Temple's inequality by Wick ordering in two dimensions

(a) A particle in two dimensions has H = −∇² + V with V = x⁴ + y⁴/10 − x²y/5 + x² + 4y² (ħ²/2m = 1). E₀ is its lowest energy. Enclose E₀ from the mean and variance of H in a Gaussian.
(b) As in (a), with V = x⁴ + y⁴/4 − x²y/5 + x² + 4y².
(c) As in (a), with V = x⁴ + 2y⁴ − x²y/5 + x² + 4y².

Bounds are rounded outwards (lower ones down, upper ones up), and energy variances are rounded up. Gaps and percentages come from the rounded numbers as printed.

(a) The ground state is unchanged by every reversal of coordinates that keeps V; let E₁ be the next such level. With V₀ = x² + 4y²,
  V − V₀ = (x² − y/10)² + (1/10)(y² − 5/3)² + 97y²/300 − 5/18
V₀'s first such excited state is the one that grows as x² times its Gaussian, at 1 + 2 + 2 + 2 = 7, so E₁ ≥ 7 − 5/18 > 67/10 = ρ. If E₁ ≥ ρ, then (H − E₀)(H − ρ) ≥ 0, so a state of mean energy η < ρ and variance σ² gives Temple's bounds η − σ²/(ρ − η) ≤ E₀ ≤ η.

If a Gaussian φ² gives x the variance α, the Wick powers :x²: = x² − α, :x³: = x³ − 3αx and :x⁴: = x⁴ − 6αx² + 3α² are orthogonal, with ⟨(:xⁿ:)²⟩ = n!αⁿ. Mixed powers are their products. In them, the constant term of Hφ/φ is η and the rest gives σ².

Take φ = e^(−x² − y²), with variances (1/4, 1/4). Then
  Hφ/φ = x⁴ + y⁴/10 − x²y/5 − 3x² + 4
    = :x⁴: + (1/10):y⁴: − (1/5):x²y: − (3/2):x²: + (3/20):y²: − (1/20):y: + 553/160
  σ² = (3/32) + (1/10)²(3/32) + (1/5)²(1/32) + (3/2)²(1/8) + (3/20)²(1/8) + (1/20)²(1/4) ≤ 0.381
with 74% of that from :x²:. So η = 553/160 and E₀ ≥ 553/160 − 0.381/(67/10 − 553/160) > 3.338.

Take φ = e^(−5x²/6 − y²), with variances (3/10, 1/4). Then
  Hφ/φ = x⁴ + y⁴/10 − x²y/5 − 16x²/9 + 11/3
    = :x⁴: + (1/10):y⁴: − (1/5):x²y: + (1/45):x²: + (3/20):y²: − (3/50):y: + 8213/2400
  σ² = (243/1250) + (1/10)²(3/32) + (1/5)²(9/200) + (1/45)²(9/50) + (3/20)²(1/8) + (3/50)²(1/4) ≤ 0.201
with 97% of that from :x⁴:. So η = 8213/2400 and E₀ ≥ 8213/2400 − 0.201/(67/10 − 8213/2400) > 3.360.

So 3.360 ≤ E₀ ≤ 3.423, a gap of 1.8% of the zero-point energy. Numerically (uncertified) E₀ ≈ 3.4103. On the same scale the lower bounds 3.338 and 3.360 miss it by 2.1% and 1.5%, and the upper bounds 3.457 and 3.423 by 1.4% and 0.37%.

(b) With V₀ = x² + 4y²,
  V − V₀ = (x² − y/10)² + (1/4)(y² − 1)² + 49y²/100 − 1/4
V₀'s first such excited state is the one that grows as x² times its Gaussian, at 1 + 2 + 2 + 2 = 7, so E₁ ≥ 7 − 1/4 = 27/4 = ρ.

Take φ = e^(−x² − y²), with variances (1/4, 1/4). Then
  Hφ/φ = x⁴ + y⁴/4 − x²y/5 − 3x² + 4
    = :x⁴: + (1/4):y⁴: − (1/5):x²y: − (3/2):x²: + (3/8):y²: − (1/20):y: + 223/64
  σ² = (3/32) + (1/4)²(3/32) + (1/5)²(1/32) + (3/2)²(1/8) + (3/8)²(1/8) + (1/20)²(1/4) ≤ 0.401
with 70% of that from :x²:. So η = 223/64 and E₀ ≥ 223/64 − 0.401/(27/4 − 223/64) > 3.361.

Take φ = e^(−5x²/6 − y²), with variances (3/10, 1/4). Then
  Hφ/φ = x⁴ + y⁴/4 − x²y/5 − 16x²/9 + 11/3
    = :x⁴: + (1/4):y⁴: − (1/5):x²y: + (1/45):x²: + (3/8):y²: − (3/50):y: + 16561/4800
  σ² = (243/1250) + (1/4)²(3/32) + (1/5)²(9/200) + (1/45)²(9/50) + (3/8)²(1/8) + (3/50)²(1/4) ≤ 0.221
with 88% of that from :x⁴:. So η = 16561/4800 and E₀ ≥ 16561/4800 − 0.221/(27/4 − 16561/4800) > 3.383.

So 3.383 ≤ E₀ ≤ 3.451, a gap of 2.0% of the zero-point energy. Numerically (uncertified) E₀ ≈ 3.4366. On the same scale the lower bounds 3.361 and 3.383 miss it by 2.2% and 1.6%, and the upper bounds 3.485 and 3.451 by 1.4% and 0.42%.

(c) With V₀ = 9x²/4 + 25y²/4,
  V − V₀ = (x² − y/10 − 5/8)² + 2(y² − 11/16)² + (49/100)(y − 25/196)² − 8429/6272
V₀'s first such excited state is the one that grows as y times its Gaussian, at 3/2 + 5/2 + 5 = 9, so E₁ ≥ 9 − 8429/6272 > 38/5 = ρ.

Take φ = e^(−x² − 3y²/2), with variances (1/4, 1/6). Then
  Hφ/φ = x⁴ + 2y⁴ − x²y/5 − 3x² − 5y² + 5
    = :x⁴: + 2:y⁴: − (1/5):x²y: − (3/2):x²: − 3:y²: − (1/20):y: + 181/48
  σ² = (3/32) + 2²(1/54) + (1/5)²(1/48) + (3/2)²(1/8) + 3²(1/18) + (1/20)²(1/6) ≤ 0.951
with 53% of that from :y²:. So η = 181/48 and E₀ ≥ 181/48 − 0.951/(38/5 − 181/48) > 3.522.

Take φ = e^(−5x²/6 − 5y²/4), with variances (3/10, 1/5). Then
  Hφ/φ = x⁴ + 2y⁴ − x²y/5 − 16x²/9 − 9y²/4 + 25/6
    = :x⁴: + 2:y⁴: − (1/5):x²y: + (1/45):x²: + (3/20):y²: − (3/50):y: + 277/75
  σ² = (243/1250) + 2²(24/625) + (1/5)²(9/250) + (1/45)²(9/50) + (3/20)²(2/25) + (3/50)²(1/5) ≤ 0.353
with 55% of that from :x⁴:. So η = 277/75 and E₀ ≥ 277/75 − 0.353/(38/5 − 277/75) > 3.602.

So 3.602 ≤ E₀ ≤ 3.694, a gap of 2.5% of the zero-point energy. Numerically (uncertified) E₀ ≈ 3.6759. On the same scale the lower bounds 3.522 and 3.602 miss it by 4.2% and 2.0%, and the upper bounds 3.771 and 3.694 by 2.6% and 0.49%.